Three bosons on a ring with two barriers

Three bosons (ħ = m = 1) move in the continuum on a ring of circumference 6, with −3 ≤ x ≤ 3, in the potential v(x) = χ[−2, −1] + 2χ[1, 2], where χ is 1 on its interval and 0 elsewhere. They have the softened dipolar repulsion w(r) = 1/(r² + 1)^(3/2) along the chord r = (6/π)|sin(πΔx/6)|. E is the lowest level without flux. What does a flux Φ of half a quantum do?

Bounds, including those on w and one-particle levels, are rounded outwards (lower ones down, upper ones up). Tabulated gaps come from the printed numbers.

The lowest one-particle levels are:
Φ | orbital | free wavenumber | energy to first order in v | certified at least
0 | 1 | 0 | 0 + 0.500 | 0.337
0 | 2, 3 | ±(1/3)π | 0.548 + 0.500 ± 0.413 | 0.621, 1.339
0 | 4, 5 | ±(2/3)π | 2.193 + 0.500 ± 0.207 | 2.452, 3.013
½ | 1, 2 | ±(1/6)π | 0.137 + 0.500 ± 0.159 | 0.396, 0.505
Dropping w gives E ≥ 3 × 0.337 = 1.011, and w ≥ w(6/π) ≥ 0.099 for each of three pairs raises that to 1.308.

A preliminary trial state gives E ≤ 1.96. Bazley's inequality w ≥ P[P(w + c)⁻¹P]⁻¹P − c holds for any projection P and shift c > 0. If P keeps the orbital products with energy under the cutoff 1.96 + 3c, all others stay at or above 1.96, and a finite matrix gives the bound. Projected singly, the pairs in the orbitals (1,1,1), even or odd under exchange, would trade means for harmonic means:
pair | number | ⟨w⟩ | 1/⟨1/(w + 0.2)⟩ − 0.2
(1,1) even | 3 | 0.372 | 0.253
First order is about 1.011 + 3 × 0.372 ≈ 2.127. The cutoff 2.56 keeps six states and gives 1.864. The best trial state's main configurations in the first eight orbitals have these uncertified weights.
orbitals | energy | in that matrix's lowest state | in the best trial state
(1,1,1) | 3 × 0.337 = 1.011 | 0.9075 | 0.8836
(1,2,2) | 0.337 + 2 × 0.621 = 1.579 | 0.0880 | 0.0993
(1,3,3) | 0.337 + 2 × 1.339 = 3.015 | left out | 0.0075
(1,1,3) | 2 × 0.337 + 1.339 = 2.013 | 0.0044 | 0.0061
(2,2,5) | 2 × 0.621 + 3.013 = 4.255 | left out | 0.0011
(2,3,4) | 0.621 + 1.339 + 2.452 = 4.412 | left out | 0.0010
(1,4,4) | 0.337 + 2 × 2.452 = 5.241 | left out | 0.0005
all others | – | 0.0001 | 0.0009

Rayleigh–Ritz gives upper bounds, and gaps are relative to w's effect, 0.946.
c | cutoff | states | lower | upper | gap | time
0.2 | 2.56 | 6 | 1.86 | 1.99 | 14% | 20 ms
0.7 | 4.06 | 15 | 1.937 | 1.968 | 3.3% | 30 ms
2 | 7.96 | 43 | 1.9551 | 1.9576 | 0.26% | 30 ms
5 | 16.96 | 138 | 1.95675 | 1.95694 | 0.020% | 40 ms
10 | 31.96 | 358 | 1.956829 | 1.956904 | 0.0079% | 80 ms
20 | 61.96 | 942 | 1.956830 | 1.956904 | 0.0078% | 0.38 s
So 1.956830 ≤ E ≤ 1.956904. Even without w, the enclosures of the orbital energies would leave a gap of 6.7×10⁻⁵. The trial state has ⟨Σw⟩ ≈ 0.855 and largest natural occupations 2.776, 0.202, 0.018, 0.002.

The same method encloses the other state.
state | bound without w | main orbitals and weight | lower | upper | minus E
lowest level at Φ = ½ | 1.188 | (1,1,1), 77% | 2.147912 | 2.147969 | [0.191008, 0.191139]
The flux raises the ground state by between 0.191008 and 0.191139.

Other repulsions give:
w | ground state at Φ = 0 | at Φ = ½ | shift
0.1/(r² + 1)^(3/2) | [1.12031, 1.12038] | [1.30369, 1.30375] | [0.18331, 0.18344]
0.25/(r² + 1)^(3/2) | [1.27397, 1.27405] | [1.45916, 1.45922] | [0.18511, 0.18525]
0.5/(r² + 1)^(3/2) | [1.51339, 1.51347] | [1.69940, 1.69946] | [0.18593, 0.18607]
1.5/(r² + 1)^(3/2) | [2.37272, 2.37281] | [2.57177, 2.57184] | [0.19896, 0.19912]